9 repelling beads joined by 16 springs

Classical beads a to i move in three dimensions. Each of the springs ab, af, ah, ai, bc, bg, cd, cf, ch, de, dg, ef, eh, ei, fg, gh has the energy r²/2, and each of the 36 pairs of beads adds 1/r, r being their distance. Springs can cross. Enclose the lowest energy E₀.

Bounds are rounded outwards (lower ones down, upper ones up), the best c down, and energies in other dimensions up. Unless stated otherwise, gaps come from the printed bounds.

For any w > 0, 1/r ≥ m(w) − wr²/2 with m = (3/2)w^(1/3), and equality at w = 1/r³. Giving each pair a weight w leaves Σ m(w) plus a quadratic form in the positions, with the matrix Ω = L − L(w), where L is the springs' graph Laplacian and L(w) that of the weights. So Ω ⪰ 0 proves E₀ ≥ Σ m(w).

Equal weights. The degrees are 4, 3, 4, 3, 4, 4, 4, 4, 2, and det(λ − L) = λ(λ − 4)²(λ² − 7λ + 11)(λ⁴ − 17λ³ + 99λ² − 232λ + 180). Its lowest nonzero root, 1.5723, must cover the eigenvalue 9w of L(w), so w = 0.1747 and E₀ ≥ 30.18.

Paths. There are 16, 16, 4 pairs at graph distances D = 1, 2, 3. Try w = c/D³. By Cauchy–Schwarz a pair's r² is at most D times the sum of r² along a shortest path, so it loads each spring there by c/D², shared equally among such paths. The loads, divided by c, are
ai ei: 1 + (7/3)/4 + (11/9)/9 = 1.7191
ab de: 1 + (7/3)/4 + (8/9)/9 = 1.6821
af ah ef eh: 1 + (25/12)/4 + (7/9)/9 = 1.6073
cf ch fg gh: 1 + (11/6)/4 + (5/9)/9 = 1.5201
bc bg cd dg: 1 + (7/4)/4 + (11/18)/9 = 1.5054
Loads up to 1 keep Ω ⪰ 0, so c ≈ 0.5817. The unrounded c gives m ≈ 1.2521, 0.6261, 0.4174 and E₀ ≥ 31.72. Testing Ω directly allows c = 0.6939, for 33.64.

Free weights. E is convex in the Gram matrix of the beads, so its minimum in 8 dimensions is easy to find, and its unrounded distances give the best w, here rounded down.
pairs | D | r | w | m | r in 3D
ab de | 1 | 1.349 | 0.407 | 1.1116 | 1.39
af ah ef eh | 1 | 1.189 | 0.594 | 1.2609 | 1.15
ai ei | 1 | 1.308 | 0.446 | 1.1460 | 1.32
bc bg cd dg | 1 | 1.220 | 0.551 | 1.2297 | 1.20
cf ch fg gh | 1 | 1.195 | 0.585 | 1.2545 | 0.97–1.47
ac ag ce eg | 2 | 1.697 | 0.204 | 0.8830 | 1.78
ae | 2 | 1.556 | 0.265 | 0.9635 | 1.60
bd | 2 | 2.136 | 0.102 | 0.7008 | 2.16
bf bh df dh | 2 | 1.456 | 0.324 | 1.0302 | 1.48
bi di | 2 | 2.599 | 0.0569 | 0.5769 | 2.64
cg | 2 | 1.168 | 0.626 | 1.2832 | 1.00
fh | 2 | 1.349 | 0.406 | 1.1107 | 1.22
fi hi | 2 | 1.779 | 0.177 | 0.8422 | 1.71
ad be | 3 | 2.268 | 0.0856 | 0.6611 | 2.32
ci gi | 3 | 2.510 | 0.0632 | 0.5975 | 2.61
Ω has the diagonal 1.2, 0.599, 0.631, 0.599, 1.2, 0.411, 0.631, 0.411, 0.514, and exact elimination finds only the positive pivots 1.20, 0.306, 0.199, 0.08, 0.02, 0.008, 0.004, 0.004. So E₀ ≥ 36.56. Weights of 14 digits (<0.01 s) give 36.57, and with the best of 150 descents in 3D,
36.57 ≤ E₀ ≤ 36.89.

Relative to the upper bound, the gap is 18% with equal weights, 14% with paths, 8.8% with the best c and 0.87% with free weights. The relaxed optimum spans 4 dimensions (numerically), with Σx² = 5.72, 3.49, 0.910, 0.683 along its principal axes. The trial has Σx² = 6.26, 3.61, 1.25. Of the gap, from unrounded values, 5.8% is the quadratic form Ω, and the tangents lose 94.2%, led by the rows of cf (72.8%), cg (9.2%) and fh (3.5%). The best energies found in 1D (47.30) and in 2D (38.41) obey the same bound.